The ⁴K terms of g¹³ with Coulomb repulsion on a sphere: a test of Hund's first rule by pair counting

13 electrons occupy the 18 states of one l = 4 shell, without spin–orbit coupling. With n_λ the number of pairs of orbital angular momentum λ,
H = 100 n₀ + 17 n₁ + 20 n₂ − 7 n₃ − n₄ − 17 n₅ − 6 n₆ − 18 n₇ + 20 n₈,
scaled and rounded from Coulomb repulsion on a sphere's surface, less its monopole part. Bound E, the lowest of the eight ⁴K terms, and compare it with the term that Hund's rules pick.

Bounds are rounded outwards (lower ones down, upper ones up), the certificate's collected terms down, and the distance to Hund's term up. Gaps and percentages come from the printed numbers.

Hund's term ⁶N occurs once and contains the determinant with m = 4, …, −4 up and m = 4, 3, 2, 1 down. That has n₀ = 4/9, n₁ = 13/3, n₂ = 20/9, n₃ ≈ 10.62, n₄ = 4, n₅ ≈ 17.57, n₆ = 52/9, n₇ ≈ 25.48 and n₈ = 68/9, so, from the unrounded numbers, E(⁶N) ≈ −556.65.

Minimizing ⟨H⟩ over mean n_λ ≥ 0, under conditions that every state obeys, bounds E from below. Of the 78 pairs, spin 3/2 makes Y = n₁ + n₃ + n₅ + n₇ = S(S + 1)/2 + 3·13·11/8 = 111/2 triplets. L = 7 fixes X = 2 n₁ + 6 n₂ + 12 n₃ + 20 n₄ + 30 n₅ + 42 n₆ + 56 n₇ + 72 n₈ at 56 + 13·11·20 = 2916. So E ≥ −1090.3, at n₅ ≈ 43.73, n₆ = 45/2 and n₇ = 153/13. The squares of the charge and spin multipoles of rank k ≤ 8 can't be negative: G_k = 13 + 2 Σ R_k n_λ ≥ 0 and G′_k = 39 + 2 (Σ_(λ odd) − 3 Σ_(λ even)) R_k n_λ ≥ 0, with the 6j symbol R_k = 9(−1)^λ{4 4 λ; 4 4 k}. The five holes form pairs too. In a channel of w = 2λ + 1 (singlet) or 3(2λ + 1) (triplet) states, reordering the operators counts h_λ = n_λ + w(1 − 2·13/18) ≥ 0 of them, so n₀ ≥ 4/9, n₁ ≥ 4, n₂ ≥ 20/9, n₃ ≥ 28/3, n₄ ≥ 4, n₅ ≥ 44/3, n₆ ≥ 52/9, n₇ ≥ 20 and n₈ ≥ 68/9. With v particles unpaired (the seniority), the quasi-spin Casimir gives n₀ = (13 − v)(7 − v)/36. The levels divide into 1 with v = 3 and 7 with v = 5, so n₀ ≤ 10/9.

Each step imposes the violated condition that raises the bound most. Only the closest runners-up are named, and bounds come from the unrounded minima.
1. G₂ = 13 + (1540 n₀ + 1309 n₁ + 883 n₂ + 334 n₃ − 230 n₄ − 665 n₅ − 791 n₆ − 392 n₇ + 784 n₈)/770 is −53.9 there. Imposing G₂ ≥ 0 gives E ≥ −746.1, at n₃ ≈ 18.59, n₄ ≈ 19.12, n₇ ≈ 36.91 and n₈ ≈ 3.38. In its place, n₈ ≥ 68/9 would give −885.2, n₁ ≥ 4 would give −958.6 and G′₆ (which was −27) would give −964.2.
2. G₄ = 13 + (2002 n₀ + 1001 n₁ − 299 n₂ − 949 n₃ − 467 n₄ + 581 n₅ + 721 n₆ − 784 n₇ + 196 n₈)/1001 is −41.8 there. Imposing G₄ ≥ 0 gives E ≥ −593.3, at n₁ ≈ 9.77, n₃ ≈ 14.79, n₆ ≈ 21.11, n₇ ≈ 30.94 and n₈ ≈ 1.39. In its place, n₅ ≥ 44/3 would give −639.8, n₈ ≥ 68/9 would give −665.4 and G′₇ (which was −26) would give −682.9.
3. Imposing n₀ ≥ 4/9 gives E ≥ −565.9, at n₀ = 4/9, n₁ = 704/75, n₃ ≈ 14.70, n₆ ≈ 20.87, n₇ = 691/22 and n₈ ≈ 1.18. In its place, n₅ ≥ 44/3 would give −575.9.
4. Imposing n₅ ≥ 44/3 gives E ≥ −548.5, at n₀ = 4/9, n₁ ≈ 1.22, n₃ ≈ 21.64, n₅ = 44/3, n₆ ≈ 12.70, n₇ ≈ 17.98 and n₈ ≈ 9.36. In its place, n₈ ≥ 68/9 would give −552.3.
5. Imposing n₂ ≥ 20/9 gives E ≥ −544.9, at n₀ = 4/9, n₁ ≈ 1.76, n₂ = 20/9, n₃ ≈ 18.21, n₅ = 44/3, n₆ ≈ 11.85, n₇ ≈ 20.86 and n₈ ≈ 7.98. In its place, n₁ ≥ 4 would give −547.2.
6. Imposing n₁ ≥ 4 gives E ≥ −543.9, at n₀ = 4/9, n₁ = 4, n₂ = 20/9, n₃ ≈ 12.16, n₄ ≈ 4.79, n₅ = 44/3, n₆ ≈ 8.40, n₇ ≈ 24.67 and n₈ ≈ 6.65. In its place, n₄ ≥ 4 would give −544.1.
7. Imposing n₈ ≥ 68/9 gives E ≥ −538.1, at n₀ = 4/9, n₁ = 4, n₂ = 20/9, n₃ ≈ 7.99, n₄ ≈ 9.60, n₅ ≈ 18.70, n₆ ≈ 2.68, n₇ ≈ 24.81 and n₈ = 68/9.
8. Imposing n₆ ≥ 52/9 gives E ≥ −531.7, at n₀ = 4/9, n₁ = 4, n₂ = 20/9, n₃ ≈ 10.06, n₄ = 13/2, n₅ ≈ 17.82, n₆ = 52/9, n₇ ≈ 23.62 and n₈ = 68/9. In its place, G₅ (which was −5.8) would give −532.5.
Now all 25 hold. For a certificate, subtract the conditions with rounded multipliers, collect terms, and give all 78 pairs the lowest coefficient:
H ≥ H − 6.033 G₂ − 84.72 h₀ − 10.59 h₂ − 15.15 h₁ − 19.33 h₈ − 2.051 h₆ + 11.38 (Y − 111/2) + 0.1207 (X − 2916)
≥ −782.295 + 3.214 n₀ + 3.215 n₁ + 3.215 n₂ + 3.211 n₃ + 3.216 n₄ + 3.211 n₅ + 3.215 n₆ + 3.210 n₇ + 3.217 n₈
≥ −782.295 + 78·3.210 ≥ −532.0. The unrounded certificate, which isn't printed, proves the stronger −531.7.

The best ⁴K vector in 35 determinants, with n_λ ≈ 0.45, 4.47, 2.36, 11.02, 4.64, 16.84, 7.29, 23.17, 7.77, gives E ≤ −505.0. Its excess of 27.0 over −532.0 comes from the certificate's terms (multiplier times value in the unrounded state), led by 6.033·1.69 for G₂ (38%), 15.15·0.474 for h₁ (27%), 19.33·0.212 for h₈ (15%), 2.051·1.51 for h₆ (11%) and 10.59·0.134 for h₂ (5%). The linear program (8 ms) leaves a gap of 52% of 51.7, that vector's distance to ⁶N. For O cubic in the fermion operators, O†O + OO† ≥ 0 has no three-body part. These T1 and T2 conditions (0.1 s) raise the bound to −523.2 (gap 35%).
So 33.4 ≤ E − E(⁶N) ≤ 51.7, with the lower bound from the run with T1 and T2, whose own certificate isn't printed. The ⁴K terms obey Hund's first rule, as is proved from step 4 on.

Lower and upper bounds on the lowest term of each of these types, measured from ⁶N:
term | how many | linear program | + T1, T2 | at most
⁴F | 8 | 30.2 | 39.3 | 51.2
⁴G | 9 | 29.2 | 38.2 | 50.6
⁴H | 9 | 28.0 | 36.9 | 48.6
⁴I | 9 | 26.5 | 35.3 | 48.3
⁴K | 8 | 24.9 | 33.4 | 51.7
⁴L | 7 | 22.9 | 31.3 | 44.2
⁴M | 6 | 20.8 | 29.5 | 43.5
⁴N | 4 | 18.3 | 29.4 | 50.6
⁴O | 3 | 16.2 | 30.6 | 38.7